Lattice gas on the breathing pyrochlore lattice, with a hard core, V₂, V₃ and V₄′

The infinite breathing pyrochlore lattice has sites (0,0,0), (2,2,0), (2,0,2), (0,2,2), repeated with periods (5,5,0), (5,0,5) and (0,5,5), with metric R² = x² + y² + z². Each site has an occupation n = 0 or 1, and H = Σ V nᵢnⱼ, counting each pair once, with couplings labelled by symmetry class. No two particles may form a pair of class 1.

class | R² | example | pairs per site
1 | 8 | (0,0,0) to (2,2,0) | 3/2
2 | 18 | (−3,−3,0) to (0,0,0) | 3/2
3 | 38 | (0,0,0) to (5,−3,2) | 6
4′ | 50 | (0,0,0) to (5,5,0) | 3

Bound the least energy per site E₀ at each density θ from 0 to close packing, for (V₂, V₃, V₄′) = (10, 7, 2) and (6, 1, 2).

With spatial averages θ = ⟨n⟩ and P = ⟨nᵢnⱼ⟩, the energy per site is E = (3/2)V₂P₂ + 6V₃P₃ + 3V₄′P₄′. An inequality that holds in every state of a small cluster can be averaged over all the cluster's symmetry images. That makes it a linear constraint on these moments in any configuration, periodic or not. Below, a, b, c, … are the values on a cluster's sites, in order, and brackets give the classes of their pairs. Coexisting domains of two structures attain the chord between their points (θ, E). Kanamori's method proves a chord to be E₀ by writing E minus the chord as a sum of nonnegative terms.

For (10, 7, 2), E = 15P₂ + 42P₃ + 6P₄′. A search of periodic cells suggests these structures, with moments (θ, P₂, P₃, P₄′):
I: the empty lattice; (0, 0, 0, 0); E = 0
II: particles only at (2,2,−10), (7,2,−5), (2,7,−5), (5,−5,0), (0,0,0), (12,2,0), (−5,5,0), (7,7,0), (2,12,0), (−3,−8,5), (−8,−3,5), (7,0,7), (0,7,7), (−3,−3,10), with periods (15,15,0), (15,0,15), (0,15,15) (108-site cell, space group Cm); (7/54, 0, 0, 0); E = 0
III: particles only at (2,−5,−3), (0,7,−3), (12,2,0), (0,2,2), (0,−3,7), with periods (5,0,5), (5,15,−10), (−5,15,10) (36-site cell, space group P1); (5/36, 0, 0, 1/108); E = 1/18
IV: particles only where 3x + z ≡ 1, 8 mod 15 (12-site cell, space group C2); (1/6, 0, 0, 1/18); E = 1/3
V: particles only where x − z ≡ 3 mod 5 (4-site cell, space group R3m); (1/4, 0, 0, 1/4); E = 3/2

Chord I–II is exact, as E = 15P₂ + 42P₃ + 6P₄′ ≥ 0.
On a cluster of 19 sites, optimized weights (not listed), checked on all 20,480 allowed states, give L₁ = 3 − 22θ + 23P₂ + 37P₃ + 15P₄′ ≥ 0.
Chord II–III is not proved: E − (6θ − 9/11) = (3/11)L₁ + (96/11)P₂ + (351/11)P₃ + (21/11)P₄′ ≥ 0 falls 4/99 short, at moments (3/22, 0, 0, 0) for which no structure was found.
On the 7-site cluster a (0,−3,−3), b (−3,0,−3), c (−3,−3,0), d (0,0,0), e (2,2,0), f (2,0,2), g (0,2,2) [de, df, dg, ef, eg, fg excluded; ab, ac, ad, bc, bd, cd in class 2; ae, af, be, bg, cf, cg in 3; ag, bf, ce in 4′], the integer N = a+b+c+d+e+f+g has ⟨N⟩ = 7θ and ⟨N²⟩ = 7θ + 12P₂ + 12P₃ + 6P₄′, so (N−1)(N−2) ≥ 0 gives L₂ = 1 − 7θ + 6P₂ + 6P₃ + 3P₄′ ≥ 0.
Chord III–IV is not proved: E − (10θ − 18/13) = (4/13)L₁ + (6/13)L₂ + (67/13)P₂ + (362/13)P₃ ≥ 0 falls 2/39 short, at moments (2/13, 0, 0, 1/39) for which no structure was found.
Chord IV–V is exact, as E − (14θ − 2) = 2L₂ + 3P₂ + 30P₃ ≥ 0.
On the regular tetrahedron a (0,0,0), b (2,2,0), c (2,0,2), d (0,2,2) [all pairs excluded], only one particle fits, so L₃ = 1 − 4θ ≥ 0.
Also 1/4 − θ = (1/4)L₃, so V is close-packed.

A linear program at fixed θ also bounds E₀, starting from the range that the one-site moment leaves each term alone (Fréchet's inequalities). The table gives its bound at the θ of II, III, IV and V as larger clusters are admitted, and the worst gap there, relative to |E| = 3/2 of V.

θ | 7/54 | 5/36 | 1/6 | 1/4 | gap
each term alone (Fréchet) | 0 | 0 | 0 | 0 | 100%
plus L on ≤ 4 sites | 0 | 0 | 0 | 0 | 100%
plus L on ≤ 7 sites | 0 | 0 | 1/3 | 3/2 | 3.7%
plus L on ≤ 19 sites | 0 | 1/45 | 1/3 | 3/2 | 2.2%

For (6, 1, 2), E = 9P₂ + 6P₃ + 6P₄′. The candidates are:
I: θ = 0, E = 0
II: θ = 7/54, E = 0
VI: particles only at (0,−8,−8), (5,0,−5), (0,5,−5), (5,−5,0), (0,0,0), (−5,5,0), (12,0,2), (5,7,2), (0,−5,5), (−5,0,5), (−10,5,5), (7,0,7), (−5,−5,10), (2,2,10), (−3,7,10), with periods (20,5,5), (5,20,5), (5,5,20) (108-site cell, space group R3); (5/36, 0, 1/216, 0); E = 1/36
VII: particles only at (0,0,0), (12,2,0), (7,7,0), (2,12,0), (5,−3,2), (−3,5,2), with periods (5,5,10), (−5,10,5), (10,10,−10) (36-site cell, space group P31m); (1/6, 0, 1/36, 0); E = 1/6
VIII: particles only at (5,2,−3), (0,0,0), (−3,5,2), (2,−3,5), with periods (10,0,0), (0,10,0), (0,0,10) (16-site cell, space group P2₁3); (1/4, 0, 1/8, 0); E = 3/4

Chord I–II is exact, as E = 9P₂ + 6P₃ + 6P₄′ ≥ 0.
Chord II–VI is not proved: E − (3θ − 9/22) = (3/22)L₁ + (129/22)P₂ + (21/22)P₃ + (87/22)P₄′ ≥ 0 falls 2/99 short, at moments (3/22, 0, 0, 0) for which no structure was found.
On a cluster of 19 sites, optimized weights (not listed), checked on all 6,750 allowed states, give L₄ = 3 − 22θ + 24P₂ + 33P₃ + 19P₄′ ≥ 0.
Chord VI–VII is not proved: E − (5θ − 23/33) = (1/3)L₂ + (4/33)L₄ + (45/11)P₂ + (89/33)P₄′ ≥ 0 falls 1/33 short, at moments (5/33, 0, 1/99, 0) for which no structure was found.
Chord VII–VIII is exact, as E − (7θ − 1) = L₂ + 3P₂ + 3P₄′ ≥ 0.
At θ = 1/4 the linear program's bound, with Fréchet's inequalities always kept, drops from 3/4 to 5/11 without L₂. No other single L matters there.

The searches whose results were kept took 3 s.